From D towards DQG, one inequality at a time: the disulfane radical cation (HSSH⁺) with its H1–S1–S2–H2 dihedral at 90°, (5e, 4o)

The model geometry is planar C2h, with these bond lengths in Å: S1–S2 2.01; S1–H1, S2–H2 1.36. Angle: H1–S1–S2 94°. Dihedral: H1–S1–S2–H2 180°. From there the two halves turn rigidly about S1–S2, until the dihedral H1–S1–S2–H2 is 90°. H is the Coulomb Hamiltonian of 5 electrons in the 4 natural orbitals of a ²B CASSCF/cc-pVDZ solution, with 14 inner orbitals (7 a, 7 b) kept full. This finite model is defined by its integrals in double precision, and its lower bounds say nothing about the continuum.

Orbitals (C2 labels; main atomic weights):
1 (a): mixed; S 3p 98%
2 (a): σ(S1–S2); S 3p 96%
3 (b): mixed; S 3p 93%
4 (b): σ*(S1–S2); S 3p 87%, S 3s 10%

The determinant Φ with occupations |2210⟩ and unpaired spins up lies at −795.8616 hartree. E is H's lowest doublet eigenvalue, in millihartree (mEh) from there, and −E will be called the correlation energy. Starting from the D lower bound, how much does each short violated inequality of type Q or G buy?

Energy bounds are rounded outwards (lower ones down, upper ones up). The gaps and percentages that follow come from the printed numbers.

⟨H⟩ is linear in the one- and two-electron density matrices (the moments), so its minimum under conditions that every state obeys is a lower bound, here certified in interval arithmetic. The minimizing moments are called the optimum. With annihilators a, occupations n = a†a and their total N, ⟨B†B⟩ ≥ 0 for any linear combination B of monomials aa (D), a†a† (Q) or a†a (G). With S_z = S = 1/2, the sum rules are ⟨X(N↑ − 3)⟩ = ⟨X(N↓ − 2)⟩ = ⟨XS₊⟩ = 0 for X = 1 or a†a.

Full CI (10 ²B functions) gives a state Ψ with the leading weights |2210⟩ 0.9606, |1121⟩ 0.0293, |2012⟩ 0.0091, |0212⟩ 0.0009 and occupations 1.969, 1.952, 1.029, 0.049. Ψ proves E ≤ −32.507 and is numerically exact, so a lower bound's gap to that is its own slack. D gives E ≥ −567.9, a gap of 1647% of the correlation energy, and DQG gives E ≥ −33.411 (2.8%, in 0.06 s). Each step below finds a few monomials that expose a violation in the last optimum, imposes the condition on all their combinations (a small block of its matrix), and minimizes again. Progress is given as a share of the way from D to DQG. Moments are uncertified, and those of the D optimum include the occupations 2.027, 1.729, 0.823, 0.421.

Step 1. The optimum violates G on orbitals 1 [mixed] and 2 [σ(S1–S2)]. Take B₁ = a†₂↑a₁↓ and B₂ = a†₁↑a₂↓.
rounded mean of | Ψ | D
B₁†B₁ = n₁↓(1−n₂↑) = n₁↓ − n₁↓n₂↑ | 0.009 | −0.341
B₂†B₂ = (1−n₁↑)n₂↓ = n₂↓ − n₁↑n₂↓ | 0.001 | −0.354
B₁†B₂ = a†₁↓a₂↑a†₁↑a₂↓ = −a†₁↑a†₁↓a₂↓a₂↑ | −0.003 | 1.047
The last column's −0.354 for B₂ is already impossible, and the cross term makes it worse. For B = B₁ − B₂, ⟨B†B⟩ = −0.341 − 0.354 − 2×1.047 = −2.789, against 0.016 in Ψ. Then E ≥ −557.6, up by 10.3, and 1.9% of the way.

Step 2. The optimum violates G on orbitals 1 [mixed] and 2 [σ(S1–S2)]. For B = a†₁↑a₂↑, B†B = (1−n₁↑)n₂↑ = n₂↑ − n₁↑n₂↑ has the mean 0.002 in Ψ, but −0.735 in that optimum. Then E ≥ −545.7, up by 11.9, and 4.2% of the way.

Step 3. The optimum violates G on orbitals 1, 3 [mixed]. Take B₁ = a†₃↑a₁↑ and B₂ = a†₁↓a₃↓.
rounded mean of | Ψ | after step 2
B₁†B₁ = n₁↑(1−n₃↑) = n₁↑ − n₁↑n₃↑ | 0.000 | 0.391
B₂†B₂ = (1−n₁↓)n₃↓ = n₃↓ − n₁↓n₃↓ | 0.029 | 0.072
B₁†B₂ = a†₁↑a₃↑a†₁↓a₃↓ = a†₁↑a†₁↓a₃↓a₃↑ | 0.000 | −1.286
In the last column the cross term's size exceeds the Cauchy–Schwarz limit √(0.391×0.072) = 0.168. For B = B₁ + B₂, ⟨B†B⟩ = 0.391 + 0.072 − 2×1.286 = −2.109, against 0.029 in Ψ. Then E ≥ −539.0, up by 6.7, and 5.4% of the way.

Step 4. The optimum violates G on orbitals 1 [mixed], 2 [σ(S1–S2)], 3 [mixed] and 4 [σ*(S1–S2)]. Take B₁ = a†₃↑a₄↑ and B₂ = a†₁↑a₂↑.
rounded mean of | Ψ | after step 3
B₁†B₁ = (1−n₃↑)n₄↑ = n₄↑ − n₃↑n₄↑ | 0.000 | 0.032
B₂†B₂ = (1−n₁↑)n₂↑ = n₂↑ − n₁↑n₂↑ | 0.002 | 0.000
B₁†B₂ = a†₄↑a₃↑a†₁↑a₂↑ = a†₁↑a†₄↑a₃↑a₂↑ | 0.000 | 0.642
In the last column B₂ has a mean square of about zero, which by Cauchy–Schwarz leaves no room for such a cross term. For B = B₁ − B₂, ⟨B†B⟩ = 0.032 + 0.000 − 2×0.642 = −1.252, against 0.002 in Ψ. Then E ≥ −499.4, up by 39.6, and 13% of the way.

Step 5. The optimum violates G on orbitals 2 [σ(S1–S2)] and 3 [mixed]. For B = a†₂↑a₃↓, B†B = (1−n₂↑)n₃↓ = n₃↓ − n₂↑n₃↓ has the mean 0.017 in Ψ, but −0.666 in that optimum. Then E ≥ −443.9, up by 55.5, and 23% of the way.

Step 6. The optimum violates G on orbitals 1 [mixed] and 2 [σ(S1–S2)]. Take B₁ = a†₁↑a₂↓ and B₂ = a†₂↑a₂↓.
rounded mean of | Ψ | after step 5
B₁†B₁ = (1−n₁↑)n₂↓ = n₂↓ − n₁↑n₂↓ | 0.001 | 0.114
B₂†B₂ = (1−n₂↑)n₂↓ = n₂↓ − n₂↑n₂↓ | 0.017 | −0.127
B₁†B₂ = −n₂↓a†₂↑a₁↑ | 0.001 | 0.468
The last column's −0.127 for B₂ is already impossible, and the cross term makes it worse. For B = B₁ − B₂, ⟨B†B⟩ = 0.114 − 0.127 − 2×0.468 = −0.949, against 0.016 in Ψ. Then E ≥ −441.7, up by 2.2, and 24% of the way.

Step 7. The optimum violates G on orbitals 1 [mixed], 2 [σ(S1–S2)], 3 [mixed] and 4 [σ*(S1–S2)]. Take B₁ = a†₃↑a₄↑ and B₂ = a†₂↑a₁↑.
rounded mean of | Ψ | after step 6
B₁†B₁ = (1−n₃↑)n₄↑ = n₄↑ − n₃↑n₄↑ | 0.000 | 0.292
B₂†B₂ = n₁↑(1−n₂↑) = n₁↑ − n₁↑n₂↑ | 0.027 | −0.110
B₁†B₂ = a†₄↑a₃↑a†₂↑a₁↑ = a†₂↑a†₄↑a₃↑a₁↑ | 0.000 | −0.690
The last column's −0.110 for B₂ is already impossible, and the cross term makes it worse. For B = B₁ + B₂, ⟨B†B⟩ = 0.292 − 0.110 − 2×0.690 = −1.198, against 0.027 in Ψ. Then E ≥ −435.1, up by 6.6, and 25% of the way.

Step 8. The optimum violates Q on orbitals 1 [mixed], 2 [σ(S1–S2)], 3 [mixed] and 4 [σ*(S1–S2)]. Take B₁ = a†₃↑a†₄↑ and B₂ = a†₁↑a†₂↑.
rounded mean of | Ψ | after step 7
B₁†B₁ = (1−n₃↑)(1−n₄↑) = 1 − n₃↑ − n₄↑ + n₃↑n₄↑ | 0.000 | 0.021
B₂†B₂ = (1−n₁↑)(1−n₂↑) = 1 − n₁↑ − n₂↑ + n₁↑n₂↑ | 0.000 | 0.021
B₁†B₂ = a₄↑a₃↑a†₁↑a†₂↑ = a†₁↑a†₂↑a₄↑a₃↑ | 0.000 | −0.441
In the last column the cross term's size exceeds the Cauchy–Schwarz limit √(0.021×0.021) = 0.021. For B = B₁ + B₂, ⟨B†B⟩ = 0.021 + 0.021 − 2×0.441 = −0.840, against 0.000 in Ψ. Then E ≥ −377.5, up by 57.6, and 36% of the way.

Step 9. The optimum violates G on orbitals 1 [mixed] and 2 [σ(S1–S2)]. Take B₁ = a†₂↑a₂↓ and B₂ = a†₂↑a₁↓.
rounded mean of | Ψ | after step 8
B₁†B₁ = (1−n₂↑)n₂↓ = n₂↓ − n₂↑n₂↓ | 0.017 | 0.000
B₂†B₂ = n₁↓(1−n₂↑) = n₁↓ − n₁↓n₂↑ | 0.009 | 0.000
B₁†B₂ = (1 − n₂↑)a†₂↓a₁↓ | 0.001 | 0.417
In the last column B₁ has a mean square of about zero, which by Cauchy–Schwarz leaves no room for such a cross term. For B = B₁ − B₂, ⟨B†B⟩ = 0.000 + 0.000 − 2×0.417 = −0.834, against 0.024 in Ψ. Then E ≥ −376.4, up by 1.1, and 36% of the way.

Step 10. The optimum violates G on orbitals 1 [mixed], 2 [σ(S1–S2)], 3 [mixed] and 4 [σ*(S1–S2)]. Take B₁ = a†₄↑a₃↓ and B₂ = a†₂↑a₁↓.
rounded mean of | Ψ | after step 9
B₁†B₁ = n₃↓(1−n₄↑) = n₃↓ − n₃↓n₄↑ | 0.011 | 0.045
B₂†B₂ = n₁↓(1−n₂↑) = n₁↓ − n₁↓n₂↑ | 0.009 | 0.000
B₁†B₂ = a†₃↓a₄↑a†₂↑a₁↓ = a†₂↑a†₃↓a₄↑a₁↓ | −0.010 | 0.386
For B = B₁ − B₂, the last column gives ⟨B†B⟩ = 0.045 + 0.000 − 2×0.386 = −0.727, against 0.040 in Ψ. Then E ≥ −337.2, up by 39.2, and 43% of the way.

Some later steps, taken in the same way:
step | type | the block's lowest eigenvalue | E ≥ | of the way | gap over −E
15 | Q | −0.35 | −226.8 | 64% | 598%
20 | Q | −0.31 | −166.1 | 75% | 411%
30 | Q | −0.089 | −88.0 | 90% | 171%
40 | G | −0.058 | −66.5 | 94% | 105%

At step 10, withdrawing the block of step 1, 2, 3, 4, 5, 6, 7, 8, 9 or 10 would cost 4.8, under 0.1, 115.1, 93.7, 53.2, 4.7, 2.1, 57.3, 2.0 or 39.2 mEh. After step 40, the whole matrices still have an eigenvalue of −0.078 in Q and −0.14 in G.